Casimir bounds for Fe₆Gd₂ as an 8-site fragment of the face-centred cubic lattice

Sites 1, 2, 4, 5, 7, 8 are Fe³⁺ (s = 5/2); sites 3, 6 are Gd³⁺ (s = 7/2). H = Σ J Sᵢ·Sⱼ over 17 bonds (model values, cm⁻¹):
J = 50 on 1–2, 1–4, 1–5, 2–4, 2–5, 4–5, 4–7, 4–8, 5–7, 5–8, 7–8
J = 1 on 1–3, 2–6, 3–5, 3–7, 4–6, 6–8
Bound E₀, the lowest of its 2,985,984 energies, by splitting H into solvable pieces.

Bounds are rounded outwards (lower ones down, upper ones up). Gaps, the slack and its shares come from the printed numbers.

If H is a sum of pieces, E₀ is at least the sum of their lowest eigenvalues. S(A) sums the spins on the sites A, so S(A)² = Σ s(s+1) + 2Σ Sᵢ·Sⱼ. Two such spins of sizes a and b, coupled to c (written a ⊗ b → c), have S(A)·S(B) = [c(c+1) − a(a+1) − b(b+1)]/2. Images are under the 4 symmetries generated by (1 2)(3 6)(4 5)(7 8) and (1 7)(2 8).

Minimizing each bond, E₀ ≥ −11×50×(5/2)×(5/2 + 1) − 6×(5/2)×(7/2 + 1) = −4880. That would need S₄·S(1,2,5,6,7,8) = −5×8.75 − 11.25 = −55, below its minimum −42.5.

A star is a site with some of its neighbours. A linear program shares the couplings among stars:
  S₄·S(1,2,5,6,7,8) ≥ −(5/2)×(16 + 1) = −42.5; likewise S₅·S(1,2,3,4,7,8)
  24 S₄·S(1,2,5,7,8) ≥ −24×(5/2)×(25/2 + 1) = −810; likewise S₅·S(1,2,4,7,8)
  S₁·S(2,3,4,5) ≥ −(5/2)×(11 + 1) = −30; likewise S₂·S(1,4,5,6), S₇·S(3,4,5,8) and S₈·S(4,5,6,7)
  24 S₁·S(2,4,5) ≥ −24×(5/2)×(15/2 + 1) = −510; likewise S₂·S(1,4,5), S₇·S(4,5,8) and S₈·S(4,5,7)
Pairs in several pieces get their full J: 2×24 + 2×1 = 50 on 1–2, 1–4, 1–5, 4–5 (and pairs equivalent by symmetry). So E₀ ≥ −2×42.5 − 2×810 − 4×30 − 4×510 = −3865. No weights do better: ⟨Sᵢ·Sⱼ⟩ = −8.75 on 1–2, 1–3, 2–6, 3–5, 3–7, 4–5, 4–6, 6–8, 7–8; −6.25 on 1–4, 1–5, 2–4, 2–5, 4–7, 4–8, 5–7, 5–8 obeys all such inequalities at this energy. But it makes S(1,2,4,5)² = 35 + 2×(−2×8.75 − 4×6.25) = −50, below its minimum 0.

Adding triangles and tetrahedra:
  24.5 S(1,2,4,5)² ≥ 0; likewise S(4,5,7,8)²
  0.5 S₁·S(3,4) ≥ −0.5×(5/2)×(6 + 1) = −8.75; likewise S₂·S(5,6), S₇·S(3,4) and S₈·S(5,6)
  0.25 S(1,2,4)² ≥ 0.25×(1/2)×(3/2) = 0.1875; likewise S(1,2,5)², S(4,7,8)² and S(5,7,8)²
  0.25 S(1,3,5)² ≥ 0.25×(1/2)×(3/2) = 0.1875; likewise S(2,4,6)², S(3,5,7)² and S(4,6,8)²
  −48 S₄·S₅ ≥ −48×(5/2)×(5/2) = −300
Pairs in several pieces get their full J: 49 + 2×0.5 = 50 on 1–2, 1–4, 1–5; 2×0.5 = 1 on 1–3, 3–5; 2×49 − 48 = 50 on 4–5 (and pairs equivalent by symmetry). Subtract the squares' s(s+1) terms, 201×8.75 + 1×15.75 = 1774.5. So E₀ ≥ −4×8.75 + 4×0.1875 + 4×0.1875 − 300 − 1774.5 = −2108. Bicliques such as S(4,5)·S(1,2,7,8) gain nothing.

S(A)², S(B)² and S(A)·S(B) commute, so mixed pieces are solvable too, bonded or not:
  49 S(4,5)·S(1,2,7,8) + 25 S(4,5)² + (150/11) S(1,2,7,8)² is least at 5 ⊗ 8 → 3: 49×(−45) + 25×30 + (150/11)×72 = −5205/11
  S₁·S(3,4,5) + (1/6) S(3,4,5)² is least at 5/2 ⊗ 15/2 → 5: (−85/4) + (1/6)×(255/4) = −85/8 [4 images]
  −(300/11) S(1,2)·S(7,8) + (125/11) S(1,2)² + (125/11) S(7,8)² is least at 5 ⊗ 5 → 10: −(300/11)×25 + (125/11)×30 + (125/11)×30 = 0
  −(2/3) S₄·S(3,5) + (1/6) S(3,5)² is least at 5/2 ⊗ 5 → 15/2: −(2/3)×(25/2) + (1/6)×30 = −10/3 [2 images]
Pairs in several pieces get their full J: 300/11 + 250/11 = 50 on 1–2; 49 + 1 = 50 on 1–4, 1–5; 300/11 − 300/11 = 0 on 1–7, 1–8; 2×1/3 − 2/3 = 0 on 3–4; 3×1/3 = 1 on 3–5; 50 + 4×1/3 − 2×2/3 = 50 on 4–5 (and pairs equivalent by symmetry). Subtract the squares' s(s+1) terms, (455/3)×(35/4) + 1×(63/4) = 8057/6. So E₀ ≥ −5205/11 − 4×85/8 − 2×10/3 − 8057/6 = −20517/11.

Any state's mean energy bounds E₀ from above. A collinear state with 3, 4, 5, 6 down frustrates 1–2, 3–5, 4–5, 4–6, 7–8 and gives −8×312.5 − 4×8.75 + 2×8.75 + 3×312.5 = −1580. In a coupled state Sᵢ acts as gᵢS(A) (projection theorem), with g = 1 at first. Joining A to B adds the energy K times the product S(A)·S(B), where K = Σ J gᵢgⱼ over the bonds between them:
  Align S(1,2,7,8) to 10: g = 1/4, inner bonds 2×50×6.25 = 625.
  Align S(3,6) to 7: g = 1/2.
  Align S(4,5) to 5: g = 1/2, inner bonds 50×6.25 = 312.5.
  S(1,2,7,8) with S(4,5), 10 ⊗ 5 → 5: product (30 − 110 − 30)/2 = −55, K = 8×50×(1/4)×(1/2) = 50, energy −2750; g scales by (110 − 55)/30 = 11/6 and −5/6.
  S(1,2,4,5,7,8) with S(3,6), 5 ⊗ 7 → 2: product (6 − 30 − 56)/2 = −40, K = 4×1×(11/24)×(1/2) + 2×1×(−5/12)×(1/2) = 0.5, energy −20.
So E₀ ≤ 625 + 312.5 − 2750 − 20 = −1832.5, with S = 2.

method | certified E₀ | relative gap to −1835.2
17 bonds | ≥ −4880.0 | 166%
+ 166 stars | ≥ −3865.0 | 111%
+ 14 triangles and tetrahedra | ≥ −2108.0 | 15%
+ 35 bicliques | ≥ −2108.0 | 15%
8 pieces as above | ≥ −1865.2 | 1.6%
best mixed pieces found (0.2 s) | ≥ −1865.0 | 1.6%
SDP, ⟨O†O⟩ ≥ 0 for O linear in the spins (11 moments, <0.1 s) | ≥ −2211.4 | 20%
SDP, O quadratic (135 moments, 0.1 s) | ≥ −1851.5 | 0.89%
collinear | ≤ −1580.0 | 14%
coupled | ≤ −1832.5 | 0.15%
matrix-product state (80 multiplets kept, S = 1, 5 s) | ≤ −1835.2 | 0

Uncertified ⟨Sᵢ·Sⱼ⟩, averaged over images, in the matrix-product state (coupled state in brackets): 4.71 (6.25) on 1–2, −9.02 (−9.17) on 1–3, −6.51 (−6.88) on 1–4, −6.46 (−6.88) on 1–5, 6.43 (8.33) on 3–5, 6.25 (6.25) on 4–5. The last split's slack, −1835.2 + 1865.2 = 30, divides among its pieces by how far their means in that state (from unrounded correlations) exceed their minima:
piece | mean | minimum | share with images
49 S(4,5)·S(1,2,7,8) + 25 S(4,5)² + (150/11) S(1,2,7,8)² | −459 | −5205/11 | 47%
−(300/11) S(1,2)·S(7,8) + (125/11) S(1,2)² + (125/11) S(7,8)² | 11.3 | 0 | 38%
S₁·S(3,4,5) + (1/6) S(3,4,5)² | −10.05 | −10.625 | 8%
−(2/3) S₄·S(3,5) + (1/6) S(3,5)² | −2.3 | −10/3 | 7%